Which occupied and virtual blocks of T1 and T2 matter: 8 electrons in 6 orbitals of the cation N[CH+]S with its N–C bond stretched to 2.00 Å

The cation CH₄NS⁺ (SMILES N[CH+]S), with its N–C bond stretched from 1.30 to 2.00 Å. Bond lengths in Å: C–S 1.68. We keep 8 electrons in 6 localized RHF/cc-pVDZ orbitals, and freeze the other 24. Filled in the mean field: 1 = sp(S), 2 = σ(N–C), 3 = p(N), 4 = π(C–S). Empty: 5 = σ*(N–C), 6 = π*(C–S).

H = Σ h_pq E_pq + ½ Σ (pq|rs)(E_pq E_rs − δ_qr E_ps), where E_pq = a_p†a_q + b_p†b_q, and a and b annihilate up and down electrons. Our bounds are for this finite model, defined by these rounded integrals, with h_pq = h_qp, (pq|rs) = (qp|rs) = (rs|pq) and all others zero. Repulsion integrals under 4 were replaced by their mean field. All energies are in millihartree.
h11 = −2972, h22 = −3061, h33 = −2734, h44 = −2748, h55 = −2785, h66 = −2602, h12 = 45, h15 = −41, h25 = −74, h34 = −20, h36 = 5, h46 = −45
(11|11) = 590, (11|22) = 195, (11|33) = 145, (11|44) = 412, (11|55) = 197, (11|66) = 301, (22|22) = 536, (22|33) = 429, (22|44) = 259, (22|55) = 537, (22|66) = 387, (33|33) = 629, (33|44) = 180, (33|55) = 494, (33|66) = 249, (44|44) = 428, (44|55) = 255, (44|66) = 366, (55|55) = 589, (55|66) = 386, (66|66) = 493
(14|14) = 57, (15|15) = 7, (16|16) = 24, (23|23) = 23, (24|24) = 5, (25|25) = 174, (26|26) = 23, (35|35) = 24, (36|36) = 23, (45|45) = 4, (46|46) = 90, (56|56) = 21
(11|12) = −5, (11|15) = −39, (11|25) = −39, (11|34) = −11, (11|36) = 24, (11|46) = −92, (22|15) = 29, (22|25) = −6, (22|34) = 11, (22|36) = −8, (22|46) = 83, (33|12) = 14, (33|15) = 30, (33|25) = 149, (33|34) = −5, (33|36) = −77, (33|46) = 39, (44|12) = −13, (44|15) = −11, (44|25) = −62, (44|36) = 30, (44|46) = −36, (55|12) = 4, (55|15) = 33, (55|25) = 43, (55|34) = 7, (55|36) = −25, (55|46) = 81, (66|12) = −13, (66|15) = 8, (66|25) = −112, (66|34) = 15, (66|36) = 39, (66|46) = 85
(12|25) = 16, (12|36) = −5, (13|14) = −5, (14|16) = −36, (15|25) = 7, (15|36) = −4, (15|46) = 15, (16|26) = −4, (23|24) = 4, (23|26) = 7, (23|35) = 19, (23|56) = −11, (24|26) = 10, (24|45) = −4, (24|56) = −9, (25|34) = −11, (25|36) = −50, (25|46) = −36, (26|35) = −5, (26|45) = −8, (26|56) = −20, (34|36) = 4, (34|46) = 13, (36|46) = 8, (45|56) = 8

We want the energy E of the lowest singlet to within 0.2, using only some blocks of the three-index conditions. A block takes each factor from one class of the mean field's orbitals: occupied (o), {1,2,3,4}; virtual (v), {5,6}. The variational 2-RDM (two-electron reduced density matrix) lower bound, or bootstrap, is a semidefinite program. Its unknowns are the one- and two-body moments (expectation values), and it minimizes ⟨H⟩ under conditions that the true state meets. The moments that it finds, the minimizer, need not be those of any state. They can be taken real, and averaged over spin rotations and the changes of orbitals' signs that leave H unchanged. We start with the sum rules ⟨N⟩ = 8, ⟨E_pq N⟩ = 8⟨E_pq⟩ and ⟨S²⟩ = 0, and with ⟨O†O⟩ ≥ 0 for every O that removes two electrons (the P condition), adds two (Q) or moves one (G). At each step we try further conditions, shortlist them, and from that list keep the cheapest that meets the target, or else the cheapest that gains at least two thirds as much as the best. A new block can be a matrix of its own, or share one with other blocks, which adds the entries between them. If it joins the last matrix that we kept, we count only the rise in cost.

For orbital 1, say, α1 = a1†a1, β1 = b1†b1, α1′ = 1 − α1, n1 = E11, m1 = 2 − n1, S1 is its spin, and z1 and d1 project on zero and double occupation. A configuration lists the number of electrons in each orbital. The upper bound comes from a trial state, here the lowest singlet eigenvector, at −14605.422. Its main configurations, with their weights rounded down, are 222200 86.5%, 221201 4.3%, 211211 3.2%, 202220 2.7%, 222002 1.4%, 212210 0.31%. Numbers are computed in floating point unless they are called proved. Proved bounds are rounded outwards. Unproved energies and gains can be off by 1 in their last digit, as we round them so that they add up. Working uses the printed numbers, an expectation value given without working uses the unrounded moments, and a 0 may be a small number rounded.

Step 1. P, Q and G give −14610.488, which leaves a gap of 5.066. We show a few of the moments, rounded, in units of 10⁻⁴. We mostly pick ones that differ a lot from the trial state's, or that a test below depends on.
moment | meaning | trial state | minimizer
m3 | holes in p(N) | 854 | 1073
z4 | π(C–S) empty | 156 | 170
m2n5 | holes in σ(N–C) times electrons in σ*(N–C) | 1543 | 1784
S3·S6 | spin correlation of p(N) and π*(C–S) | −558 | −679
E52 | an electron from σ(N–C) to σ*(N–C) | 1192 | 1206
E52m2 | an electron from σ(N–C) to σ*(N–C), times holes in σ(N–C) | −131 | −244
E24E65 | electrons from π(C–S) to σ(N–C) and from σ*(N–C) to π*(C–S) | 297 | 442
Against the trial state, the minimizer changes the terms of H that move no electrons by +12.71. Among the others, it saves most on moving an electron from σ(N–C) to σ*(N–C) (−7.36), then two electrons from σ(N–C) and p(N) to σ*(N–C) and π*(C–S) (−4.30), then a pair from σ(N–C) to σ*(N–C) (−3.69).

To find the numbered tests, we scan thousands of simple three-index inequalities at the minimizer, and pick a few that it breaks, favouring short ones with a large estimated gain.

Erdahl's T1 condition is ⟨O†O + OO†⟩ ≥ 0 for any sum O of products of three annihilators. The three-body terms cancel.
(1) This tests the amplitude for moving a pair from p(N) to σ*(N–C) with the T1 operators u = a2a5b5, v = a2b2a5 and w = a2a3b3, writing (u,v) for ⟨u†v + vu†⟩.
(u,u) = ⟨α2α5β5 + α2′α5′β5′⟩ = ⟨½ m2 + d5 − ½ m2n5⟩ = ½(1112) + 337 − ½(1784) = 1
(v,v) = ⟨α2β2α5 + α2′β2′α5′⟩ = ⟨½ n5 + z2 − ½ m2n5⟩ = ½(1189) + 317 − ½(1784) = 19.5
(w,w) = ⟨α2α3β3 + α2′α3′β3′⟩ = ⟨1 − ½ m2 − m3 + z3 + ½ m2m3⟩ = 10000 − ½(1112) − 1073 + 55 + ½(458) = 8655
(u,v) = ⟨b5†b2α2′ − b5†b2α5⟩ = ⟨−½ E52n5 + ½ E52m2⟩ = −½(−212) + ½(−244) = −16
(u,w) = ⟨a5†b5†b3a3⟩ = ⟨½ E53²⟩ = ½(−826) = −413
(v,w) = ⟨−a5†b2†b3a3⟩ = ⟨−½ E23E53⟩ = −½(36) = −18
For O = 20u + 8v + w, (O,O) = 400(1) + 64(19.5) + 8655 + 320(−16) + 40(−413) + 16(−18) = −11625, which is impossible. The trial state gives 3900.

T2 is like T1, but for products of a creator followed by two annihilators.
(2) This tests the amplitude for moving two electrons from π(C–S) and σ*(N–C) to σ(N–C) and π*(C–S) with the T2 operators u = b4†a4a6, v = b4†a2a5 and w = b2†a4a5.
(u,u) = ⟨α4β4′α6 + α4′β4α6′⟩ = ⟨½ m4 − z4 + ⅔ S4·S6⟩ = ½(403) − 170 + ⅔(−26) ≈ 14.2
(v,v) = ⟨α2β4′α5 + α2′β4α5′⟩ = ⟨½ m2 − ¼ m2m4 − ¼ m2n5 + ¼ m4n5 + ⅓ S2·S4 + ⅓ S2·S5 + ⅓ S4·S5⟩ = ½(1112) − ¼(176) − ¼(1784) + ¼(174) + ⅓(−15) + ⅓(−315) + ⅓(3) = 0.5
(w,w) = ⟨β2′α4α5 + β2α4′α5′⟩ = ⟨½ m4 − ¼ m2m4 + ¼ m2n5 − ¼ m4n5 + ⅓ S2·S4 + ⅓ S2·S5 + ⅓ S4·S5⟩ = ½(403) − ¼(176) + ¼(1784) − ¼(174) + ⅓(−15) + ⅓(−315) + ⅓(3) = 451
(u,v) = ⟨a4†a6†a5a2⟩ = ⟨⅙ E42E65 − ⅙ E62E45⟩ = ⅙(26) − ⅙(17) = 1.5
(u,w) = ⟨−a6†b2†b4a5⟩ = ⟨−⅓ E24E65 − ⅙ E64E25⟩ = −⅓(442) − ⅙(−257) = −104.5
(v,w) = ⟨−a4†b4†b2a2⟩ = ⟨−½ E42²⟩ = −½(61) = −30.5
For O = 4u + 2v + w, (O,O) = 16(14.2) + 4(0.5) + 451 + 16(1.5) + 8(−104.5) + 4(−30.5) ≈ −254, which is impossible. The trial state gives 163.

A condition's cost is its number of Lagrange multipliers: one for an equation or inequality, and r(r + 1)/2 for each spin block with r rows, which makes 2034 for P, Q and G. Its least eigenvalue is that of its matrix at the current minimizer, in the moments' units, with a row for each distinct product of operators. Its gain is the rise in the bound when we add it and solve again.
condition | cost | least eigenvalue | gain
T1 on ooo | 220 | 8599 | 0.000
T1 on oov | 606 | −8.7 | 0.032
T1 on ovv | 146 | −20 | 0.197
T1 on vvv | 3 | 8527 | 0.000
T2 on o†oo | 2380 | −7.4 | 0.019
T2 on o†ov | 2608 | −25 | 0.743
T2 on o†vv | 146 | 8494 | 0.000
T2 on v†oo | 606 | 8489 | 0.000
T2 on v†ov | 664 | −18 | 0.097
T2 on v†vv | 39 | 158 | 0.000
We keep T2 on o†ov, and the gap falls to 4.323.

Step 2.
moment | meaning | trial state | minimizer
m3 | holes in p(N) | 854 | 1083
n5n6 | electrons in σ*(N–C) times electrons in π*(C–S) | 422 | 626
S3·S6 | spin correlation of p(N) and π*(C–S) | −558 | −686
E52 | an electron from σ(N–C) to σ*(N–C) | 1192 | 1216
E62E65 | electrons from σ(N–C) to π*(C–S) and from σ*(N–C) to π*(C–S) | −24 | 62

(3) This tests the amplitude for moving an electron from σ(N–C) to σ*(N–C) with the T2 operators u = b6†a2a5, v = b5†a5a6 and w = b5†a2a6.
(u,u) = ⟨α2α5β6′ + α2′α5′β6⟩ = ⟨½ n5 − ¼ m2n5 + ¼ m2n6 − ¼ n5n6 + ⅓ S2·S5 + ⅓ S2·S6 + ⅓ S5·S6⟩ = 13
(v,v) = ⟨α5β5′α6 + α5′β5α6′⟩ = ⟨½ n5 − d5 + ⅔ S5·S6⟩ = 167
(w,w) = ⟨α2β5′α6 + α2′β5α6′⟩ = ⟨½ n6 + ¼ m2n5 − ¼ m2n6 − ¼ n5n6 + ⅓ S2·S5 + ⅓ S2·S6 + ⅓ S5·S6⟩ = 728
(u,v) = ⟨a6†b6†b5a2⟩ = ⟨½ E62E65⟩ = 31
(u,w) = ⟨−a6†b6†b5a5⟩ = ⟨−½ E65²⟩ = −69
(v,w) = ⟨−a5†a2β5 + a5†a2α6⟩ = ⟨−½ E52n5 + ⅙ E52n6 − ⅙ E62E56⟩ = 262
For O = 4u − 2v + w, (O,O) = 16(13) + 4(167) + 728 − 16(31) + 8(−69) − 4(262) = −492, which is impossible. The trial state gives 589.

(4) This tests the amplitude for moving an electron from p(N) to π*(C–S) with the T1 operators u = a4a6b6, v = a2a4b5 and w = a3a4b6.
(u,u) = ⟨α4α6β6 + α4′α6′β6′⟩ = ⟨½ m4 + d6 − ½ m4n6⟩ = 26
(v,v) = ⟨α2α4β5 + α2′α4′β5′⟩ = ⟨½ n5 + ¼ m2m4 − ¼ m2n5 − ¼ m4n5 + ⅓ S2·S4 − ⅓ S2·S5 − ⅓ S4·S5⟩ = 250
(w,w) = ⟨α3α4β6 + α3′α4′β6′⟩ = ⟨½ n6 + ¼ m3m4 − ¼ m3n6 − ¼ m4n6 + ⅓ S3·S4 − ⅓ S3·S6 − ⅓ S4·S6⟩ = 488
(u,v) = ⟨−a6†b6†b5a2⟩ = ⟨−½ E62E65⟩ = −31
(u,w) = ⟨a6†a3α4′ − a6†a3β6⟩ = ⟨−½ E63n6 + ⅙ E63m4 + ⅙ E64E43⟩ = 132
(v,w) = ⟨a3†b6†b5a2⟩ = ⟨⅓ E32E65 + ⅙ E62E35⟩ = 67
For O = 4u + v − w, (O,O) = 16(26) + 250 + 488 + 8(−31) − 8(132) − 2(67) = −284, which is impossible. The trial state gives 381.

From here on we list a block on its own only if its least eigenvalue is negative, and among the six lowest for single blocks. We try only a few shared matrices: up to five that add a block to the last matrix that we kept and, from step 3, up to two that pair new blocks of the other type, T1 or T2. Where there are more to choose from, we compare their least eigenvalues, and favour low ones. We solve with 14 conditions, and list 7.
condition | cost | least eigenvalue | gain
T1 on ovv | 146 | −2.2 | 0.001
T2 on v†ov | 664 | −5.7 | 0.011
T2 on o†ov and o†oo in one matrix | 7244 | −23 | 0.317
T2 on o†ov and o†vv in one matrix | 1298 | −13 | 0.189
T2 on o†ov and v†oo in one matrix | 3038 | −5.4 | 0.162
T2 on o†ov and v†ov in one matrix | 3224 | −37 | 0.570
T2 on o†ov and v†vv in one matrix | 615 | −7.4 | 0.066
The last addition has cut the gain of T1 on ovv from 0.197 to 0.001. We keep T2 on o†ov and v†ov in one matrix, and the gap falls to 3.753.

Step 3.
moment | meaning | trial state | minimizer
m3 | holes in p(N) | 854 | 1076
n6 | electrons in π*(C–S) | 1216 | 1418
S3·S6 | spin correlation of p(N) and π*(C–S) | −558 | −694
E52 | an electron from σ(N–C) to σ*(N–C) | 1192 | 1253
E52E63 | electrons from σ(N–C) to σ*(N–C) and from p(N) to π*(C–S) | 3228 | 3660

We solve with 14 conditions, and list 7.
condition | cost | least eigenvalue | gain
T1 on ovv | 146 | −0.01 | 0.000
T2 on o†ov, v†ov and o†oo in one matrix | 9676 | −19 | 0.440
T2 on o†ov, v†ov and o†vv in one matrix | 1874 | −26 | 0.570
T2 on o†ov, v†ov and v†oo in one matrix | 4254 | −24 | 0.683
T2 on o†ov, v†ov and v†vv in one matrix | 903 | −7.7 | 0.042
T1 on oov and ovv in one matrix | 1312 | −7.5 | 0.014
T1 on ooo and ovv in one matrix | 702 | −2.8 | 0.008
We keep T2 on o†ov, v†ov and o†vv in one matrix, and the gap falls to 3.183.

Step 4.
moment | meaning | trial state | minimizer
m3 | holes in p(N) | 854 | 1028
n5 | electrons in σ*(N–C) | 1010 | 1150
S3·S6 | spin correlation of p(N) and π*(C–S) | −558 | −667
E52 | an electron from σ(N–C) to σ*(N–C) | 1192 | 1219
E52E63 | electrons from σ(N–C) to σ*(N–C) and from p(N) to π*(C–S) | 3228 | 3649
Against the trial state, the minimizer changes the terms of H that move no electrons by +9.65. Among the others, it saves most on moving an electron from σ(N–C) to σ*(N–C) (−6.10), then two electrons from σ(N–C) and p(N) to σ*(N–C) and π*(C–S) (−4.08), then a pair from σ(N–C) to σ*(N–C) (−2.40).

We solve with 12 conditions, and list 5.
condition | cost | least eigenvalue | gain
T2 on o†ov, v†ov, o†vv and o†oo in one matrix | 10796 | −20 | 1.325
T2 on o†ov, v†ov, o†vv and v†oo in one matrix | 4814 | −18 | 0.619
T2 on o†ov, v†ov, o†vv and v†vv in one matrix | 1039 | −7.3 | 0.099
T1 on ooo and ovv in one matrix | 702 | −3.8 | 0.007
T1 on oov and ovv in one matrix | 1312 | −0.21 | 0.000
We keep T2 on o†ov, v†ov, o†vv and o†oo in one matrix, and the gap falls to 1.858.

Step 5.
moment | meaning | trial state | minimizer
m3 | holes in p(N) | 854 | 989
n6 | electrons in π*(C–S) | 1216 | 1339
S3·S6 | spin correlation of p(N) and π*(C–S) | −558 | −641
E52 | an electron from σ(N–C) to σ*(N–C) | 1192 | 1219
E52E63 | electrons from σ(N–C) to σ*(N–C) and from p(N) to π*(C–S) | 3228 | 3474

We solve with 10 conditions, and list 4.
condition | cost | least eigenvalue | gain
T2 on o†ov, v†ov, o†vv, o†oo and v†oo in one matrix | 7150 | −12 | 0.597
T2 on o†ov, v†ov, o†vv, o†oo and v†vv in one matrix | 1599 | −5.3 | 0.336
T1 on ooo and ovv in one matrix | 702 | −1.5 | 0.003
T1 on oov and ovv in one matrix | 1312 | 2.1 | 0.000
We keep T2 on o†ov, v†ov, o†vv, o†oo and v†oo in one matrix, and the gap falls to 1.261.

Step 6.
moment | meaning | trial state | minimizer
m3 | holes in p(N) | 854 | 984
n6 | electrons in π*(C–S) | 1216 | 1346
S3·S6 | spin correlation of p(N) and π*(C–S) | −558 | −641
E52 | an electron from σ(N–C) to σ*(N–C) | 1192 | 1234
E52E63 | electrons from σ(N–C) to σ*(N–C) and from p(N) to π*(C–S) | 3228 | 3406

We solve with 8 conditions, and list 3.
condition | cost | least eigenvalue | gain
T2 on o†ov, v†ov, o†vv, o†oo, v†oo and v†vv in one matrix | 1879 | −4.7 | 0.253
T1 on oov and ovv in one matrix | 1312 | 0.92 | 0.000
T1 on ooo and ovv in one matrix | 702 | 1.4 | 0.000
We keep T2 on o†ov, v†ov, o†vv, o†oo, v†oo and v†vv in one matrix, and the gap falls to 1.008.

In one more step we solve with 6 conditions, but find none that narrows the gap, so we stop.

T2′ extends T2 by letting each of its two squares add its own single annihilators, on any of the same orbitals, to O.
These six additions cost 27531, and fall short of the target. For comparison, P, Q and G would leave 3.266 with all of T1 at a cost of 2695, or 1.008 with all of T2′ at a cost of 30201.

For the conditions that we kept, the Lagrange multipliers write H as a constant plus terms with nonnegative expectation values (a sum-of-squares certificate, too long to print). Rounding them and the trial state, checking in exact arithmetic and rounding the result outwards proves −14606.430 ≤ E ≤ −14605.421.
Evaluating the certificate in the trial state shows where the remaining gap is, rounded so as to add up: 0.022 in Q, 0.069 in G and 0.917 in T2 on o†ov, v†ov, o†vv, o†oo, v†oo and v†vv in one matrix. The other condition has under 0.001.